Testing seven moments of three qubits

X, Y, Z are Pauli matrices. Does any state have these means?
  (a) ⟨X₁⟩ = 0.5, ⟨X₃⟩ = −0.7, ⟨Z₁Z₂⟩ = 0.7, ⟨Z₁Z₃⟩ = 0.7, ⟨Z₂Z₃⟩ = 0.5, ⟨X₁Z₂Z₃⟩ = 0.1, ⟨Z₁Z₂X₃⟩ = −0.6
  (b) ⟨X₁⟩ = 0.1, ⟨X₃⟩ = 0.7, ⟨Z₁Z₂⟩ = −0.2, ⟨Z₁Z₃⟩ = −0.1, ⟨Z₂Z₃⟩ = 0.7, ⟨X₁Z₂Z₃⟩ = 0.5, ⟨Z₁Z₂X₃⟩ = 0.1
  (c) ⟨X₁⟩ = −0.1, ⟨X₃⟩ = 0.2, ⟨Z₁Z₂⟩ = 0.6, ⟨Z₁Z₃⟩ = 0.9, ⟨Z₂Z₃⟩ = 0.2, ⟨X₁Z₂Z₃⟩ = 0.1, ⟨Z₁Z₂X₃⟩ = 0.4
  (d) ⟨X₁⟩ = −0.5, ⟨X₃⟩ = −0.5, ⟨Z₁Z₂⟩ = 0.7, ⟨Z₁Z₃⟩ = 0.4, ⟨Z₂Z₃⟩ = 0.7, ⟨X₁Z₂Z₃⟩ = −0.7, ⟨Z₁Z₂X₃⟩ = −0.5

(a) For A = x₁ + x₂·X₁ + x₃·Z₁Z₃ + x₄·Z₂Z₃ + x₅·iZ₂Y₃ with real x, every state has ⟨A†A⟩ = xᵀMx ≥ 0. Here Mᵢⱼ is the real part of ⟨Oᵢ†Oⱼ⟩, for the operators O in A:
  M₁₁ = 1; M₁₂ = ⟨X₁⟩; M₁₃ = ⟨Z₁Z₃⟩; M₁₄ = ⟨Z₂Z₃⟩; M₁₅ = 0
  M₂₂ = 1; M₂₃ = 0; M₂₄ = ⟨X₁Z₂Z₃⟩; M₂₅ = 0
  M₃₃ = 1; M₃₄ = ⟨Z₁Z₂⟩; M₃₅ = ⟨Z₁Z₂X₃⟩
  M₄₄ = 1; M₄₅ = ⟨X₃⟩
  M₅₅ = 1
With the given numbers, M = [[1, 0.5, 0.7, 0.5, 0], [0.5, 1, 0, 0.1, 0], [0.7, 0, 1, 0.7, −0.6], [0.5, 0.1, 0.7, 1, −0.7], [0, 0, −0.6, −0.7, 1]]. No principal 2 × 2 minor is negative. Completing squares,
  10xᵀMx = (1/10)(5x₁ + 10x₂ + x₄)² + (1/10)(−6x₃ − 7x₄ + 10x₅)² + (1/30)(15x₁ + 14x₃ + 9x₄)² + (1/230)(−14x₃ + 23x₄)² − (68/69)x₃².

The squared forms are independent, so a negative coefficient makes xᵀMx negative for some x, and no state has these means. For example, A = 2 − X₁ − 2Z₁Z₃ − Z₂Z₃ − 2iZ₂Y₃ demands 14 − 4⟨X₁⟩ − 8⟨Z₁Z₃⟩ − 4⟨Z₂Z₃⟩ + 2⟨X₁Z₂Z₃⟩ + 4⟨Z₁Z₂⟩ + 8⟨Z₁Z₂X₃⟩ + 4⟨X₃⟩ ≥ 0, but 14 − 4·0.5 − 8·0.7 − 4·0.5 + 2·0.1 + 4·0.7 + 8·(−0.6) + 4·(−0.7) = −0.2.

(b) With the given numbers, M = [[1, 0.1, −0.1, 0.7, 0], [0.1, 1, 0, 0.5, 0], [−0.1, 0, 1, −0.2, 0.1], [0.7, 0.5, −0.2, 1, 0.7], [0, 0, 0.1, 0.7, 1]]. Completing squares,
  10xᵀMx = (1/10)(x₁ + 10x₂ + 5x₄)² + (1/10)(x₃ + 7x₄ + 10x₅)² + (1/260)(65x₁ − 27x₃ + 26x₄)² + (1/19188)(299x₁ + 369x₃)² − (20312/1845)x₁².

No state has these means: A = 1 + X₁ − 2Z₂Z₃ + iZ₂Y₃ demands 7 + 2⟨X₁⟩ − 4⟨Z₂Z₃⟩ − 4⟨X₁Z₂Z₃⟩ − 4⟨X₃⟩ ≥ 0, but 7 + 2·0.1 − 4·0.7 − 4·0.5 − 4·0.7 = −0.4.

(c) With the given numbers, M = [[1, −0.1, 0.9, 0.2, 0], [−0.1, 1, 0, 0.1, 0], [0.9, 0, 1, 0.6, 0.4], [0.2, 0.1, 0.6, 1, 0.2], [0, 0, 0.4, 0.2, 1]]. Completing squares,
  10xᵀMx = (2/5)(2x₃ + x₄ + 5x₅)² + (1/10)(−x₁ + 10x₂ + x₄)² + (1/110)(33x₁ + 30x₃ + 7x₄)² + (1/660)(12x₃ + 181x₄)² − (487/12)x₄².

No state has these means: A = 2 − 3Z₁Z₃ + Z₂Z₃ + iZ₂Y₃ demands 15 − 12⟨Z₁Z₃⟩ + 4⟨Z₂Z₃⟩ − 6⟨Z₁Z₂⟩ − 6⟨Z₁Z₂X₃⟩ + 2⟨X₃⟩ ≥ 0, but 15 − 12·0.9 + 4·0.2 − 6·0.6 − 6·0.4 + 2·0.2 = −0.6.

(d) With the given numbers, M = [[1, −0.5, 0.4, 0.7, 0], [−0.5, 1, 0, −0.7, 0], [0.4, 0, 1, 0.7, −0.5], [0.7, −0.7, 0.7, 1, −0.5], [0, 0, −0.5, −0.5, 1]]. Completing squares,
  10xᵀMx = (5/2)(−x₃ − x₄ + 2x₅)² + (1/10)(−5x₁ + 10x₂ − 7x₄)² + (1/30)(15x₁ + 8x₃ + 7x₄)² + (1/870)(79x₃ + 29x₄)² − (262/145)x₃².

No state has these means: A = 1 − 2X₁ + 2Z₁Z₃ − 4Z₂Z₃ − iZ₂Y₃ demands 26 − 4⟨X₁⟩ + 4⟨Z₁Z₃⟩ − 8⟨Z₂Z₃⟩ + 16⟨X₁Z₂Z₃⟩ − 16⟨Z₁Z₂⟩ − 4⟨Z₁Z₂X₃⟩ + 8⟨X₃⟩ ≥ 0, but 26 − 4·(−0.5) + 4·0.4 − 8·0.7 + 16·(−0.7) − 16·0.7 − 4·(−0.5) + 8·(−0.5) = −0.4.